3-state Potts model on the square lattice, with J₁, J₂, J₄, J₅ and J₆

The infinite square lattice consists of the integer points (x, y), with metric R² = x² + y². Each site has one of 3 colours s, and H = Σ J δ(sᵢ, sⱼ), counting each pair once, with couplings labelled by symmetry class.

class | R² | example | pairs per site
1 | 1 | (0,0) to (1,0) | 2
2 | 2 | (0,0) to (1,1) | 2
4 | 5 | (0,0) to (2,1) | 4
5 | 8 | (0,0) to (2,2) | 2
6 | 9 | (0,0) to (3,0) | 2

Bound the ground-state energy per site, E₀, for (J₁, J₂, J₄, J₅, J₆) = (4, 2, 4, 3, 1), (3, −1, 1, 1, 1) and (5, 1, −1, 1, 1).

With spatial averages P = ⟨δ(sᵢ, sⱼ)⟩, the energy per site is E = 2J₁P₁ + 2J₂P₂ + 4J₄P₄ + 2J₅P₅ + 2J₆P₆. An inequality that holds in every state of a small cluster can be averaged over all the cluster's symmetry images. That makes it a linear constraint on these moments in any configuration, periodic or not. Below, a, b, c, … are the values on a cluster's sites, in order, and brackets give the classes of their pairs. Each step adds a constraint that the last optimum violates, and minimizes E again. The steps were picked from a wider search, with the final certificate known.

For (4, 2, 4, 3, 1), E = 8P₁ + 4P₂ + 16P₄ + 6P₅ + 2P₆. Term by term, E ≥ 0 at the moments (P₁, P₂, P₄, P₅, P₆) = (0, 0, 0, 0, 0).
On the 4-site cluster a (0,0), b (1,0), c (0,1), d (2,2) [ab, ac in class 1; bc in 2; bd, cd in 4; ad in 5], unit weights give ⟨Σ N²⟩ = 4 + 4P₁ + 2P₂ + 4P₄ + 2P₅ ≥ 4+1+1, or L₁ = −1 + 2P₁ + P₂ + 2P₄ + P₅ ≥ 0. Here N is the total weight of the sites of one colour, and 3 integers with a given sum have the least Σ N² when as equal as possible. It was −1 at the last optimum; now linear programming gives E ≥ 4 at (0, 1, 0, 0, 0).
On the 4-site cluster a (−1,0), b (2,0), c (0,2), d (1,2) [cd in 1; ac, bd in 4; ad, bc in 5; ab in 6], unit weights give ⟨Σ N²⟩ = 4 + 2P₁ + 4P₄ + 4P₅ + 2P₆ ≥ 4+1+1, or L₂ = −1 + P₁ + 2P₄ + 2P₅ + P₆ ≥ 0. It was −1; now E ≥ 14/3 at (1/3, 0, 0, 1/3, 0).
On a (−1,−1), b (0,0), c (1,0), d (0,1) [bc, bd in 1; ab, cd in 2; ac, ad in 4], unit weights give ⟨Σ N²⟩ = 4 + 4P₁ + 4P₂ + 4P₄ ≥ 4+1+1, or L₃ = −1 + 2P₁ + 2P₂ + 2P₄ ≥ 0. It was −1/3; now E ≥ 5 at (0, 1/2, 0, 1/2, 0).
On a (0,−1), b (1,0), c (2,0), d (2,1), e (0,2), with [ab] for δ(a, b), add these lines, whose means follow the arrows:
  2([bc] + [cd]) → 4P₁
  [ab] + [bd] → 2P₂
  2([ac] + [be] + [de]) → 6P₄
  2[ce] + [ad] → 3P₅
  2[ae] → 2P₆
Over 3⁵ states the least sum is 3, so L₄ = −3 + 4P₁ + 2P₂ + 6P₄ + 3P₅ + 2P₆ ≥ 0. It was −1/2, but (1/2, 0, 0, 0, 1/2) still reaches 5.
On the parallelogram a (0,−1), b (−1,0), c (2,0), d (1,1) [ab, cd in 2; ac, ad, bd in 4; bc in 6], unit weights give ⟨Σ N²⟩ = 4 + 4P₂ + 6P₄ + 2P₆ ≥ 4+1+1, or L₅ = −1 + 2P₂ + 3P₄ + P₆ ≥ 0. It was −1/2; now E ≥ 36/7 at (2/7, 2/7, 0, 1/7, 3/7).
On a (0,−1), b (1,0), c (2,0), d (2,1), e (0,2) [bc, cd in 1; ab, bd in 2; ac, be, de in 4; ad, ce in 5; ae in 6], unit weights give ⟨Σ N²⟩ = 5 + 4P₁ + 4P₂ + 6P₄ + 4P₅ + 2P₆ ≥ 4+4+1, or L₆ = −2 + 2P₁ + 2P₂ + 3P₄ + 2P₅ + P₆ ≥ 0. It was −1/7; now E ≥ 26/5 at (1/5, 2/5, 0, 1/5, 2/5).
On a (0,−1), b (−1,0), c (2,0), d (1,1), e (2,1), f (0,2), add:
  2([ce] + [de]) → 4P₁
  [cd] + [df] − [ab] → P₂
  3[ac] + 2[ef] + [ad] + [bd] + [bf] → 8P₄
  2[ae] + [cf] → 3P₅
  [af] − [bc] → 0, in class 6
Over 3⁶ states the least sum is 2, so L₇ = −2 + 4P₁ + P₂ + 8P₄ + 3P₅ ≥ 0. It was −1/5; now E ≥ 16/3 at (1/6, 1/3, 0, 1/3, 1/3).
The certificate is E − 16/3 = (2/9)L₃ + (2/3)L₄ + (2/3)L₆ + (8/9)L₇ + (22/9)P₄, in which no term is negative. From above, a search of periodic cells suggests colour 1 where 3x + y ≡ 0, 3 mod 6; colour 2 for 1, 5; otherwise colour 3 (6-site cell). Per cell 2 of 12, 4 of 12, 0 of 24, 4 of 12 and 4 of 12 pairs are alike, which matches the optimum, so E₀ = 16/3.
Relative to the ordering energy (a uniformly random configuration’s energy minus this one’s), 12 − 16/3 = 20/3, the gap went 80%, 20%, 10%, 5.0%, 5.0%, 2.9%, 2.0%, 0, and dropping one constraint reopens it to 5.0% (L₄), 0.31% (L₆) or 2.0% (L₇). Dropping just L₃ costs nothing. For general couplings the multipliers are (5J₁ + 4J₂ − 8J₅ − 2J₆)/9 on L₃, (2J₁ − 2J₂ − 2J₅ + 4J₆)/3 on L₄, (4J₂ + 4J₅ − 4J₁ − 2J₆)/3 on L₆, (2J₁ − 2J₂ + 4J₅ − 8J₆)/9 on L₇ and (8J₂ + 36J₄ + 14J₆ − 26J₁ − 16J₅)/9 on P₄. Varying J₅ alone, the proof holds for 5/2 ≤ J₅ ≤ 13/4.

For (3, −1, 1, 1, 1), E = 6P₁ − 2P₂ + 4P₄ + 2P₅ + 2P₆. With L₁ to L₇, E ≥ −1 at (0, 1, 0, 1/2, 0).
On (0,0), (1,1), (2,2) [ab, bc in 2; ac in 5], weights 1, −1, 1 give ⟨Σ N²⟩ = 3 − 4P₂ + 2P₅ ≥ 1, or L₈ = 1 − 2P₂ + P₅ ≥ 0. It was −1/2; now E ≥ −1/2 at (0, 3/4, 0, 1/2, 0).
The certificate is E + 1/2 = (1/2)L₂ + L₈ + (11/2)P₁ + 3P₄ + (3/2)P₆. Take colour 1 at (0,0), (1,3); colour 2 at (1,1), (0,2); otherwise colour 3, with periods (2,0), (0,4) (8-site cell). Per cell 0 of 16, 12 of 16, 0 of 32, 8 of 16 and 0 of 16 pairs are alike, which matches the optimum, so E₀ = −1/2.
Relative to the ordering energy, 4 + 1/2 = 9/2, the gap went 11%, 0, and dropping one constraint reopens it to 11% (L₈). Dropping just L₂ costs nothing. As P₅ = 1/2 + (1/2)L₂ − (1/2)P₁ − P₄ − (1/2)P₆, any configuration within ε of E₀ has 1/2 − (1/3)ε ≤ P₅ ≤ 1/2 + ε.

For (5, 1, −1, 1, 1), E = 10P₁ + 2P₂ − 4P₄ + 2P₅ + 2P₆. With L₁ to L₈, E ≥ −4 at (0, 0, 1, 0, 0).
On (0,0), (2,1), (1,2) [bc in 2; ab, ac in 4], weights −1, 1, 1 give ⟨Σ N²⟩ = 3 + 2P₂ − 4P₄ ≥ 1, or L₉ = 1 + P₂ − 2P₄ ≥ 0. It was −1; now E ≥ −2 at (0, 1/7, 4/7, 0, 0).
On the square a (0,0), b (1,0), c (0,1), d (1,1) [ab, ac, bd, cd in 1; ad, bc in 2], unit weights give ⟨Σ N²⟩ = 4 + 8P₁ + 4P₂ ≥ 4+1+1, or L₁₀ = −1 + 4P₁ + 2P₂ ≥ 0. It was −5/7, but (0, 1/2, 3/4, 0, 0) still reaches −2.
On the sites of L₃, weights −1, 1, 1, 1 give ⟨Σ N²⟩ = 4 + 4P₁ − 4P₄ ≥ 1+1, or L₁₁ = 1 + 2P₁ − 2P₄ ≥ 0. It was −1/2; now E ≥ −1 at (0, 1/2, 1/2, 0, 0).
On a (−1,0), b (0,0), c (1,0), d (2,0), e (0,1), add:
  2([be] + [cd]) + [ab] + [bc] → 6P₁
  −([ae] + [ce]) → −2P₂
  −3[de] → −3P₄
  2[ad] → 2P₆
  [ac] − [bd] → 0, in a further class 3, with R² = 4
Over 3⁵ states the least sum is −2, so L₁₂ = 2 + 6P₁ − 2P₂ − 3P₄ + 2P₆ ≥ 0. It was −1/2; now E ≥ −6/7 at (1/14, 5/14, 4/7, 0, 0).
On a (−1,−1), b (2,−1), c (0,0), d (1,0), e (0,1), f (1,1), g (−1,2), k (2,2), add:
  2([cd] + [ce] + [df] + [ef]) → 8P₁
  2([cf] + [de]) − 2([ac] + [bd] + [eg] + [fk]) → −4P₂
  −([ad] + [ae] + [bc] + [bf] + [cg] + [dk] + [ek] + [fg]) → −8P₄
  [af] + [be] + [ck] + [dg] → 4P₅
  4([ab] + [ag] + [bk] + [gk]) → 16P₆
Over 3⁸ states the least sum is −4, so L₁₃ = 1 + 2P₁ − P₂ − 2P₄ + P₅ + 4P₆ ≥ 0. It was −5/14; now E ≥ −17/24 at (1/24, 5/12, 13/24, 0, 5/48).
On a (0,−1), b (1,−1), c (−1,0), d (0,0), e (1,0), f (2,0), g (−1,1), k (0,1), l (1,1), m (2,1), o (0,2), p (1,2), add:
  8([ad] + [be] + [cd] + [de] + [dk] + [ef] + [el] + [gk] + [kl] + [ko] + [lm] + [lp]) + 4([ab] + [cg] + [fm] + [op]) → 112P₁
  2([ae] + [bd] + [ck] + [dg] + [em] + [fl] + [kp] + [lo]) + [ac] + [bf] + [go] + [mp] → 20P₂
  −2([af] + [ag] + [bc] + [bm] + [co] + [fp] + [gp] + [mo]) − 3([al] + [bk] + [cl] + [dm] + [dp] + [eg] + [eo] + [fk]) → −40P₄
  2([am] + [bg] + [cp] + [fo]) → 8P₅
  4([ao] + [bp] + [cf] + [gm]) → 16P₆
Over 3¹² states the least sum is −4, so L₁₄ = 1 + 28P₁ + 5P₂ − 10P₄ + 2P₅ + 4P₆ ≥ 0. It was −3/4; now E ≥ −6/11 at (3/22, 5/22, 27/44, 0, 1/22).
On the sites of L₁₃, add:
  [cd] + [ce] + [df] + [ef] → 4P₁
  2([cf] + [de]) − ([ac] + [bd] + [eg] + [fk]) → 0, in class 2
  −([ad] + [ae] + [bc] + [bf] + [cg] + [dk] + [ek] + [fg]) → −8P₄
  [ab] + [ag] + [bk] + [gk] → 4P₆
Over 3⁸ states the least sum is −4, so L₁₅ = 1 + P₁ − 2P₄ + P₆ ≥ 0. It was −1/22; now E ≥ −11/21 at (5/42, 11/42, 7/12, 0, 1/21).
The certificate is E + 11/21 = (1/3)L₁₀ + (2/21)L₁₃ + (2/7)L₁₄ + (10/21)L₁₅ + (4/3)P₅. Take colour 1 where 2x + y ≡ 0 mod 4; colour 2 for 3; otherwise colour 3 (4-site cell). Per cell 1 of 8, 2 of 8, 10 of 16, 0 of 8 and 1 of 8 pairs are alike, and the moments are (1/8, 1/4, 5/8, 0, 1/8), so −11/21 ≤ E₀ ≤ −1/2. The gap, (2/21)·(1/4) = 1/42, comes from L₁₃ = 1/4. The search did not close it.
Relative to the ordering energy, 4 + 1/2 = 9/2, the gap went 78%, 33%, 33%, 11%, 7.9%, 4.6%, 1.0%, 0.53%, and dropping one constraint widens it to 1.6% (L₁₀), 0.85% (L₁₃), 4.6% (L₁₄) or 1.0% (L₁₅). The simpler choice of colour 1 where x − y ≡ 0 mod 3; colour 2 for 2; otherwise colour 3 (3-site cell) has moments (0, 1/2, 1/2, 1/2, 1), so the certificate's nonzero terms are L₁₃ = 4, L₁₄ = 7/2, L₁₅ = 1 and P₅ = 1/2, and it lies (2/21)·4 + (2/7)·(7/2) + (10/21)·1 + (4/3)·(1/2) = 53/21 above the lower bound.

The searches whose results were kept took 0.8 s.